Energy bounds for the spin-½ transverse-field Ising chain with bonds from the substitution A → ABAB, B → AA

An infinite chain has spins Sₙ of length ½ (ħ = 1). A bond of type A adds −SˣₙSˣₙ₊₁ to H, and one of type B adds −0.5 SˣₙSˣₙ₊₁. Each site adds −0.5 Sᶻₙ. The letters are those of the infinite word that A → ABAB, B → AA generates. Bound the ground-state energy per site, e.

Bounds are rounded outwards (lower ones down, upper ones up). Gaps come from the printed bounds.

The word begins ABABAAABABAAABABABABABAB. The letter counts transform by [[2, 2], [2, 0]], with leading eigenvalue 1 + √5, so A and B have frequencies (−1 + √5)/2 and (3 − √5)/2. Counting longer words in the substituted ones gives theirs likewise. Share each term equally among the windows of three spins that hold it. H is the sum of the windows' operators, so e is at least the mean of their lowest levels.

bonds | frequency | operator | lowest level
AA | −2 + √5 | −0.5 Sˣ₁Sˣ₂ − 0.5 Sˣ₂Sˣ₃ − (1/6) Sᶻ₁ − (1/6) Sᶻ₂ − (1/6) Sᶻ₃ | −0.3395
AB | (3 − √5)/2 | −0.5 Sˣ₁Sˣ₂ − 0.25 Sˣ₂Sˣ₃ − (1/6) Sᶻ₁ − (1/6) Sᶻ₂ − (1/6) Sᶻ₃ | −0.3051
BA | (3 − √5)/2 | −0.25 Sˣ₁Sˣ₂ − 0.5 Sˣ₂Sˣ₃ − (1/6) Sᶻ₁ − (1/6) Sᶻ₂ − (1/6) Sᶻ₃ | −0.3051

So e ≥ −0.3133.

On four spins equal shares give −0.3083. Shares may depend on the word, if they still add up along the chain. These optimized and rounded ones do better:

bonds | frequency | operator | lowest level
AAA | (−2 + √5)/2 | −0.26 Sˣ₁Sˣ₂ − 0.48 Sˣ₂Sˣ₃ − 0.26 Sˣ₃Sˣ₄ − 0.04 Sᶻ₁ − 0.22 Sᶻ₂ − 0.2 Sᶻ₃ − 0.04 Sᶻ₄ | −0.3267
AAB | (−2 + √5)/2 | −0.26 Sˣ₁Sˣ₂ − 0.62 Sˣ₂Sˣ₃ − 0.18 Sˣ₃Sˣ₄ − 0.04 Sᶻ₁ − 0.24 Sᶻ₂ − 0.34 Sᶻ₃ − 0.02 Sᶻ₄ | −0.3871
ABA | (3 − √5)/2 | −0.12 Sˣ₁Sˣ₂ − 0.14 Sˣ₂Sˣ₃ − 0.12 Sˣ₃Sˣ₄ − 0.02 Sᶻ₁ − 0.1 Sᶻ₂ − 0.1 Sᶻ₃ − 0.02 Sᶻ₄ | −0.1427
BAA | (−2 + √5)/2 | −0.18 Sˣ₁Sˣ₂ − 0.62 Sˣ₂Sˣ₃ − 0.26 Sˣ₃Sˣ₄ − 0.02 Sᶻ₁ − 0.34 Sᶻ₂ − 0.22 Sᶻ₃ − 0.04 Sᶻ₄ | −0.3801
BAB | (5 − 2√5)/2 | −0.18 Sˣ₁Sˣ₂ − 0.76 Sˣ₂Sˣ₃ − 0.18 Sˣ₃Sˣ₄ − 0.02 Sᶻ₁ − 0.36 Sᶻ₂ − 0.36 Sᶻ₃ − 0.02 Sᶻ₄ | −0.4431

So e ≥ −0.3006.

From above, cut the chain into blocks in symmetrized ground states, so that cut bonds average to zero. For example, open blocks have ground energies −0.559 for A, −0.515 for B, −1.190 for AAA, −1.141 for AAB, −1.137 for ABA and −1.093 for BAB. Optimized cuts give e ≤ −0.279 for blocks of up to 2 spins, −0.2893 for 4, −0.2921 for 6, −0.2925 for 8, −0.2935 for 10, −0.2938 for 12 and −0.2940 for 14. With up to six, the main blocks are AAABA (49% of the spins), ABABA (22%) and ABAAA (22%). After 6 substitutions A and B become blocks of 1344 and 832 spins that tile the chain with the frequencies of A and B. On them, matrix-product states of bond dimension 16 have energies of at most −397.38 and −245.85, so the mean energy over the mean length gives e ≤ −0.2956.

In the optimized lower bounds below, each window may pass to the next any operator on their common spins, which can beat the shares printed above. A gap is the distance to −0.2956, as a fraction of |e| ≈ 0.2956.

spins | words | equal shares | gap | optimized | gap | time
3 | 3 | −0.3133 | 6.0% | −0.3055 | 3.3% | 0.06 s
4 | 5 | −0.3083 | 4.3% | −0.3005 | 1.7% | 0.1 s
5 | 6 | −0.3056 | 3.4% | −0.29791 | 0.78% | 0.2 s
6 | 7 | −0.3038 | 2.8% | −0.2971 | 0.51% | 1 s

Hence −0.2971 ≤ e ≤ −0.2956. The lower bound comes from the optimized windows of six spins in this table, by a separate certificate that is not printed.